Klein–Gordon levels of a spinless particle in the tanh-regularized Coulomb potential, from both sides

In the continuum in two dimensions (ħ = c = 1, unit mass), (E − V)²ψ = (1 − ∇²)ψ with V = −0.4 tanh(r)/r. Bound the lowest positive E for m = 0, |m| = 1 and |m| = 2. Errors are relative to the binding energy 1 − E.

Bounds are rounded outwards (lower ones down, upper ones up). Errors come from the printed numbers.

In each sector, and for any φ(r), completing a square gives 1 − ∇² ≥ M = 1 + φ′ + (2|m| + 1)φ/r − φ². A solution needs (E − V)² ≥ M somewhere, and V ≤ 0, so E ≥ inf L with L = V + √M. From above, a trial energy E < 1 is at or above the level once ⟨(E − V)²⟩ ≥ 1 + ⟨p²⟩ in some state, so any reduced radial function u gives E ≤ ⟨V⟩ + √(1 + ⟨p²⟩ − ⟨V²⟩ + ⟨V⟩²). From a simple start, and with coefficients from convex optimization, each step adds the term that does best and can be rounded and proved in interval arithmetic, with near ties going to the shorter formula. A few of the others, picked by rank, are compared with it, using unrounded and uncertified optima. The tables give L at a few radii, the lower bound's error, and the time to round and prove it. Errors are measured from the middle of a validated node count's interval.

Take m = 0.
1. With φ = 0.4, M = 0.4/r + 0.84 and L ≥ 0.805, tightest at r ≈ 1.2.
2. Adding r/√(4 + r²) removes 85% of the error. That gain would be 85% as large with r e^(−0.2r) and 38% with 1/(0.2 + r). With φ = 0.08 + 0.426r/√(4 + r²), M = 0.08/r + 0.9936 + 0.852/√(4 + r²) − 0.06816r/√(4 + r²) − 0.181476r²/(4 + r²) − 0.426r²/(4 + r²)^(3/2) and L ≥ 0.856, tightest at r ≈ 0.82 and 8.2.
3. Adding r/(4 + r²) removes 69% of the error. That gain would be 91% as large with e^(−2r) and 40% with 1/(0.5 + r). With φ = 0.02 + 0.4r/√(4 + r²) + 0.283r/(4 + r²), M = 0.02/r + 0.9996 + 0.8/√(4 + r²) − 0.016r/√(4 + r²) + 0.566/(4 + r²) − 0.01132r/(4 + r²) − 0.16r²/(4 + r²) − 0.6264r²/(4 + r²)^(3/2) − 0.646089r²/(4 + r²)² and L ≥ 0.8624, tightest at r ≈ 0.61 and 3.0.
4. Adding r/√(25 + r²) removes 75% of the error. That gain would be 96% as large with r e^(−0.1r) and 36% with e^(−0.1r). With φ = 0.007 + 0.02r/√(4 + r²) + 0.78r/(4 + r²) + 0.42r/√(25 + r²), φ′ + φ/r = 0.007/r + 0.02(8 + r²)/(4 + r²)^(3/2) + 6.24/(4 + r²)² + 0.42(50 + r²)/(25 + r²)^(3/2) and L ≥ 0.86458, tightest at r ≈ 0.53, 2.3 and 7.0.
A node count gives 0.8653013 < E < 0.8653014.
step | L(0.2) | L(0.9) | L(2) | L(3.9) | L(7) | error | time
1 | 1.290 | 0.815 | 0.827 | 0.868 | 0.890 | 45% | 20 ms
2 | 0.9494 | 0.8563 | 0.8658 | 0.8604 | 0.8564 | 6.9% | 90 ms
3 | 0.8817 | 0.8640 | 0.8645 | 0.8638 | 0.8742 | 2.2% | 0.1 s
4 | 0.87044 | 0.86547 | 0.86472 | 0.86537 | 0.86461 | 0.54% | 0.2 s
u = √r e^(−0.36r) has ⟨p²⟩ = 81/625 = 0.1296, ⟨V⟩ ≈ −0.18812 and ⟨V²⟩ ≈ 0.04484, so the root is about 1.05837 and E ≤ 0.8703 (3.7%). u = √r e^(−0.468√(r² + 2.25)) has ⟨p²⟩ ≈ 0.1345569, ⟨V⟩ ≈ −0.1959345 and ⟨V²⟩ ≈ 0.0466976, so the root is about 1.0612491 and E ≤ 0.865315 (0.010%). The Schrödinger level, near 0.87115 with its rest mass, is too high by about 4.3%.

Take |m| = 1. As V ≥ −0.4/r, N = ½ + √(1 − 0.16) ≈ 1.41652 gives E ≥ N/√(N² + 0.16) ≥ 0.9623 (4.9%).
1. With φ = 0.274, M = 0.822/r + 0.924924 and L ≥ 0.9617, tightest at r ≈ 2.5 and ∞.
2. Adding r/(25 + r²) removes 62% of the error. That gain would be 98% as large with e^(−0.1r). With φ = 0.26 + 0.17r/(25 + r²), M = 0.78/r + 0.9324 + 0.68/(25 + r²) − 0.0884r/(25 + r²) − 0.3689r²/(25 + r²)² and L ≥ 0.96315, tightest at r ≈ 2.4 and 9.1.
A node count gives 0.96404762 < E < 0.96404763.
step | L(1) | L(3.7) | L(6.7) | L(11) | L(20) | error | time
1 | 1.0171 | 0.9630 | 0.9638 | 0.9635 | 0.9629 | 6.5% | 30 ms
2 | 1.01241 | 0.96392 | 0.96337 | 0.96324 | 0.96388 | 2.5% | 70 ms
u = r^(3/2) e^(−0.27r) has ⟨p²⟩ = 0.0729, ⟨V⟩ ≈ −0.0708017 and ⟨V²⟩ ≈ 0.0068894, so the root is about 1.0349026 and E ≤ 0.964101 (0.15%). u = r^(3/2) e^(−0.27√(r² + 0.64)) has ⟨p²⟩ ≈ 0.07101117, ⟨V⟩ ≈ −0.06997549 and ⟨V²⟩ ≈ 0.00669094, so the root is about 1.03402940 and E ≤ 0.9640540 (0.018%).

Take |m| = 2. As V ≥ −0.4/r, N = ½ + √(4 − 0.16) ≈ 2.45959 gives E ≥ N/√(N² + 0.16) ≥ 0.9870326 (0.027%).
1. With φ = 0.168, M = 0.84/r + 0.971776 and L ≥ 0.9857, tightest at r ≈ 2.5 and ∞.
2. Adding r/(1 + r²) removes 99.8% of the error. That gain would be 99.7% as large with 1/(1 + r). With φ = 0.1605 + 0.0407r/(1 + r²), M = 0.8025/r + 0.97423975 + 0.2442/(1 + r²) − 0.0130647r/(1 + r²) − 0.08305649r²/(1 + r²)² and L ≥ 0.987033, tightest at r ≈ 18.
3. Adding e^(−r) removes 33% of the error. That gain would be 35% as large with r e^(−0.5r). With φ = 0.16051 + 0.0402r/(1 + r²) − 0.05e^(−r), M = 0.80255/r + 0.9742365399 + 0.2412/(1 + r²) − 0.012905004r/(1 + r²) − 0.25e^(−r)/r + 0.066051e^(−r) − 0.08201604r²/(1 + r²)² + 0.00402r e^(−r)/(1 + r²) − 0.0025e^(−2r) and L ≥ 0.987034, tightest at r ≈ 13.
A node count gives 0.987036058 < E < 0.987036059.
step | L(5) | L(11) | L(17) | L(26) | L(40) | error | time
1 | 0.9876 | 0.9874 | 0.9870 | 0.9867 | 0.9864 | 10% | 30 ms
2 | 0.9870349 | 0.9870340 | 0.9870330 | 0.9870333 | 0.9870339 | 0.024% | 0.1 s
3 | 0.9870695 | 0.9870342 | 0.9870342 | 0.9870342 | 0.9870343 | 0.016% | 0.2 s
u = r^(5/2) e^(−0.16r) has ⟨p²⟩ = 16/625 = 0.0256, ⟨V⟩ ≈ −0.02559754 and ⟨V²⟩ ≈ 0.00081817, so the root is about 1.01263866 and E ≤ 0.9870412 (0.040%). u = r^2.46 e^(−0.16r) has ⟨p²⟩ ≈ 0.026441015, ⟨V⟩ ≈ −0.026013342 and ⟨V²⟩ ≈ 0.000848262, so the root is about 1.013049578 and E ≤ 0.98703624 (0.0014%).

Without the node counts, the best bounds above put the steps from one of these levels to the next between 0.0978 and 0.0995, and between 0.02298 and 0.02389.